A one-dimensional mixture of four Bose gases and one Fermi gas with contact repulsion

Spinless particles fill an infinite line, with ħ = 1, total density 1 and pair potentials λc δ(x − x′). We bound the ground-state energy per particle, E, at λ = 0.02, 0.2, 1 and 5.

Species | Density | Mass | c with A | c with B | c with C | c with D | c with E
A (boson) | 0.2 | 1 | 5 | 4 | 3 | 1 | 0
B (boson) | 0.3 | 1 | 4 | 6 | 3 | 0 | 0
C (boson) | 0.1 | 2 | 3 | 3 | 4 | 1 | 0
D (boson) | 0.1 | 4 | 1 | 0 | 1 | 4 | 3
E (fermion) | 0.3 | 1.25 | 0 | 0 | 0 | 3 | –

Bounds on E and e(γ) are rounded outwards (lower ones down, upper ones up). Gaps come from the printed numbers.

A Lieb–Liniger gas of density n, inverse mass μ and coupling g has the energy density μn³e(γ)/2, with γ = g/(μn). Here e rises from γ at weak coupling to π²/3, and is enclosed from its integral equation, at the unrounded γ. The lowest state of any symmetry is bosonic, so this is a lower bound for any set of species that share μ and g. Split H into such pieces, where the μ's of those that hold a species add to at most its 1/mass, and the g's of those that hold a pair to at most its λc. The pieces' energies add to a lower bound. Like fermions never meet, so their coupling counts as ∞.

λ | Piece | n | μ | g | γ | e(γ) ≥ | Energy
0.02 | ABC | 0.6 | 0.32 | 0.044 | 0.229 | 0.18599 | 0.006428
0.02 | ACD | 0.4 | 0.1 | 0.016 | 0.400 | 0.30291 | 0.000969
0.02 | AB | 0.5 | 0.44 | 0.036 | 0.164 | 0.13727 | 0.003775
0.02 | AD | 0.3 | 0.13 | 0.00385 | 0.0987 | 0.086185 | 0.000151
0.02 | BC | 0.4 | 0.073 | 0.016 | 0.548 | 0.39503 | 0.000923
0.02 | DE | 0.4 | 0.0188 | 0.06 | 7.98 | 2.1442 | 0.001290
0.02 | A | 0.2 | 0.01 | 0.00015 | 0.0750 | 0.066647 | 0.000003
0.02 | B | 0.3 | 0.167 | 0.024 | 0.479 | 0.35304 | 0.000796
0.02 | C | 0.1 | 0.007 | 0.004 | 5.71 | 1.8787 | 0.000007
0.02 | D | 0.1 | 0.0012 | 0.00015 | 1.25 | 0.75579 | 5×10⁻⁷
0.02 | E | 0.3 | 0.7812 | ∞ | ∞ | 3.2898 | 0.034695
So E ≥ 0.04903. Unused coupling: AD 0.00015, CD 0.004.
0.2 | ABC | 0.6 | 0.5 | 0.6 | 2.00 | 1.050 | 0.05670
0.2 | AB | 0.5 | 0.26 | 0.2 | 1.54 | 0.8778 | 0.01426
0.2 | AD | 0.3 | 0.12 | 0.16 | 4.44 | 1.671 | 0.00271
0.2 | DE | 0.4 | 0.13 | 0.6 | 11.5 | 2.408 | 0.01002
0.2 | A | 0.2 | 0.12 | 0.04 | 1.67 | 0.9283 | 0.00045
0.2 | B | 0.3 | 0.24 | 0.4 | 5.56 | 1.855 | 0.00601
0.2 | E | 0.3 | 0.67 | ∞ | ∞ | 3.289 | 0.02975
So E ≥ 0.1199. Unused coupling: AD 0.04, CC 0.2, CD 0.2, DD 0.04.
1 | ABC | 0.6 | 0.5 | 2.5 | 8.33 | 2.177 | 0.1176
1 | AB | 0.5 | 0.5 | 1.5 | 6.00 | 1.918 | 0.0599
1 | DE | 0.4 | 0.25 | 3 | 30.0 | 2.893 | 0.0231
1 | E | 0.3 | 0.55 | ∞ | ∞ | 3.289 | 0.0244
So E ≥ 0.225. Unused coupling: AA 1, AC 0.5, AD 1, BB 2, BC 0.5, CC 1.5, CD 1, DD 1.
5 | ABC | 0.6 | 0.5 | 11.6 | 38.7 | 2.975 | 0.1607
5 | AB | 0.5 | 0.5 | 8.4 | 33.6 | 2.931 | 0.0916
5 | DE | 0.4 | 0.25 | 15 | 150 | 3.203 | 0.0256
5 | E | 0.3 | 0.55 | ∞ | ∞ | 3.289 | 0.0244
So E ≥ 0.302. Unused coupling: AA 5, AC 3.4, AD 5, BB 10, BC 3.4, CC 8.4, CD 5, DD 5.

From above, a group of species shares one Lieb–Liniger wavefunction, with μ averaged over its particles and g over its pairs. Groups that overlap are independent, and add the mean field λc n n′ for each two of their species. Separate domains divide the line; n is then the density inside one, and its energy is weighted by its share.

λ | Group | Domain (share) | n | μ | g | γ | e(γ) ≤ | Energy
0.02 | ABC | 1 (1) | 0.6 | 11/12 | 13/150 | 0.158 | 0.13264 | 0.013131
0.02 | D | 1 (1) | 0.1 | 0.25 | 0.08 | 3.20 | 1.4034 | 0.000175
0.02 | E | 1 (1) | 0.3 | 0.8 | ∞ | ∞ | 3.2899 | 0.035531
Mean field adds 0.002400, so E ≤ 0.05124.
0.2 | ABC | 1 (1) | 0.6 | 11/12 | 13/15 | 1.58 | 0.8928 | 0.08839
0.2 | D | 1 (1) | 0.1 | 0.25 | 0.8 | 32.0 | 2.916 | 0.00036
0.2 | E | 1 (1) | 0.3 | 0.8 | ∞ | ∞ | 3.290 | 0.03553
Mean field adds 0.02400, so E ≤ 0.1483.
1 | ABC | 1 (1) | 0.6 | 11/12 | 13/3 | 7.88 | 2.135 | 0.2114
1 | DE | 1 (1) | 0.4 | 0.6625 | ∞ | ∞ | 3.290 | 0.0697
Mean field adds 0.0300, so E ≤ 0.312.
5 | AC | 1 (0.55) | 6/11 | 5/6 | 20 | 44.0 | 3.011 | 0.1120
5 | E | 1 (0.55) | 6/11 | 0.8 | ∞ | ∞ | 3.290 | 0.1175
5 | B | 2 (0.45) | 2/3 | 1 | 30 | 45.0 | 3.017 | 0.2011
5 | D | 2 (0.45) | 2/9 | 0.25 | 20 | 360 | 3.254 | 0.0020
So E ≤ 0.433.

Method | λ = 0.02 | λ = 0.2 | λ = 1 | λ = 5
E ≥, pieces of one species (0.04 s per λ) | 0.04148 | 0.0650 | 0.084 | 0.092
E ≥, pieces of up to two species (0.1 s) | 0.04752 | 0.1087 | 0.188 | 0.237
E ≥, pieces of up to three species (0.1 s) | 0.04903 | 0.1199 | 0.225 | 0.302
E ≥, pieces of up to four species (0.1 s) | 0.04903 | 0.1199 | 0.225 | 0.302
E ≥, pieces of up to five species (0.1 s) | 0.04903 | 0.1199 | 0.225 | 0.302
E ≤, all independent | 0.05169 | 0.1671 | 0.595 | 2.643
E ≤, one group | 1.34063 | 1.3407 | 1.341 | 1.341
E ≤, all apart | 0.14706 | 0.4607 | 0.892 | 1.182
E ≤, best grouping | 0.05124 | 0.1483 | 0.312 | 0.433
best gap/upper bound | 4.3% | 19% | 28% | 30%